The monomer–dimer gas on the prismatic pentagonal lattice with two types of bond

The infinite prismatic pentagonal lattice has sites A, B and C in each cell (r₁,r₂). With a bare letter meaning cell 0, the bonds of type 1 are the translates of A–C(0,−1), B–C and C–C(1,0); those of type 2 are the translates of A–B and A–B(−1,0). Dimers cover bonds, no two sharing a site, with activity 3z on type 1 and z on type 2, where z = 1. Bound the pressure p = lim (ln Z)/N per site.

Bounds are rounded outwards (lower ones down, upper ones up), and the gaps between them come from the printed numbers.

By Heilmann–Lieb the matching polynomial's roots are real, with squares x ≤ 4×9 = 36, as a path continues along bonds of total weight at most 9. So p is the mean of g(x) = ½ ln(1 + x), whose derivatives alternate in sign. By Godsil, ⟨xᵏ⟩ counts closed walks of length 2k on the tree of self-avoiding paths, each outward step weighted by its activity over z.

From A or B, the paths of 1, 2, … steps weigh 5, 35, 242, 1196, 5336, and the closed walks of 2, 4, … steps 5, 5² + 3×9 + 2×4 = 60, 5³ + 2×5×35 + 3×9² + 2×4² + 242 = 992, then 18904 and 386064.
From C, the paths of 1, 2, … steps weigh 12, 66, 282, 1362, 7518, and the closed walks of 2, 4, … steps 12, 12² + 2×3×2 + 2×3×9 = 210, 12³ + 2×12×66 + 2×3×2² + 2×3×9² + 282 = 4104, then 84594 and 1798944.
With two rings of 5 bonds per cell, of total weight 54, the mean first departs from that on the tree of all non-reversing paths at k = 5: 857204 − 10×54/3 = 857024.

For k = 0, 1, …, the moments mₖ = ⟨xᵏ⟩ begin 1, 22/3, 110, 6088/3, 122402/3, 857024, 18477472, 405369536. The means of (36 − x)xᵏ begin 86/3, 154, 5792/3, 96766/3, 611800, 12375392.

A Gauss, Radau or Lobatto rule replaces the spectrum by a few weighted nodes with the same moments up to order K, fixing none, one or both ends of x's range as nodes. The others are the roots of a polynomial that is orthogonal under the weight which vanishes at those ends. The rule integrates a Hermite interpolant of g, whose remainder has one sign, so rules with a node at 0 give lower bounds and the others upper bounds.
K = 1: Lobatto gives (43/54) g(0) + (11/54) g(36), so p ≥ 0.367.
   Gauss gives g(22/3), so p ≤ 1.061.
K = 2: Radau gives (23/45) g(0) + (22/45) g(15), so p ≥ 0.677.
   Radau gives 0.9360 g(231/43) + (253/3951) g(36) ≈ 0.867 + 0.116, so p ≤ 0.983.
K = 3: Lobatto gives 0.4551 g(0) + 0.5235 g(2896/231) + 0.02139 g(36) ≈ 0 + 0.6820 + 0.0386, so p ≥ 0.720.
   Gauss, from the roots of 253x² − 5502x + 12518, gives 0.71347 g(2.5816) + 0.2865 g(19.17) ≈ 0.4551 + 0.4304, so p ≤ 0.886.
K = 4: Radau, from the roots of 6259x² − 170951x + 832229, gives 0.3209 g(0) + 0.47215 g(6.3398) + 0.20693 g(20.973) ≈ 0 + 0.4706 + 0.3197, so p ≥ 0.790.
   Radau, from the roots of 71167x² − 1411493x + 2789657, gives 0.6752 g(2.226) + 0.3188 g(17.61) + 0.006041 g(36) ≈ 0.3954 + 0.4660 + 0.0109, so p ≤ 0.873.
K = 5: Lobatto, from the roots of x² − 25.764x + 113.54, gives 0.2980 g(0) + 0.4709 g(5.643) + 0.2295 g(20.12) + 0.001613 g(36) ≈ 0 + 0.4458 + 0.3500 + 0.0029, so p ≥ 0.798.
   Gauss, from the roots of 801235x³ − 26617498x² + 209476007x − 234205498, gives 0.5337 g(1.336) + 0.30155 g(10.000) + 0.1647 g(21.88) ≈ 0.226 + 0.362 + 0.258, so p ≤ 0.846.

Gaps are relative to the last row's midpoint, p ≈ 0.826, and K = 9 is skipped.
K | p ≥ | p ≤ | gap/p
6 | 0.814 | 0.842 | 3.4%
7 | 0.816 | 0.833 | 2.1%
8 | 0.8220 | 0.8315 | 1.2%
10 | 0.8247 | 0.8282 | 0.42%
11 | 0.8250 | 0.8272 | 0.27%
These rules and 11 exact moments took 0.08 s. The Mayer series begins 11/3 − 55/2 + 3044/9 − 61201/12 ≈ −4786, with growing terms. Over a range of z, K = 8 gives:
z | p ≥ | p ≤
1/4 | 0.41778 | 0.41806
1/2 | 0.6030 | 0.6052
1 | 0.8220 | 0.8315
2 | 1.066 | 1.094
4 | 1.326 | 1.387
10 | 1.684 | 1.806

The covered share of the sites is ρ = ⟨zx/(1 + zx)⟩. Its derivatives in x alternate too, and the rules without the top node are Padé approximants. These are the first few.
ρ ≤ 22z/(3 + 22z) = 0.8800
ρ ≥ 22z/(3 + 45z) ≥ 0.4583
ρ ≤ (5566z + 37554z²)/(759 + 16506z + 37554z²) ≤ 0.7866
ρ ≥ (137698z + 1695452z²)/(18777 + 512853z + 2496687z²) ≥ 0.6053
K = 11 gives 0.682 ≤ ρ ≤ 0.693. The Bethe approximation, which ignores rings, gives p ≈ 0.8268, and that is not excluded by the bounds.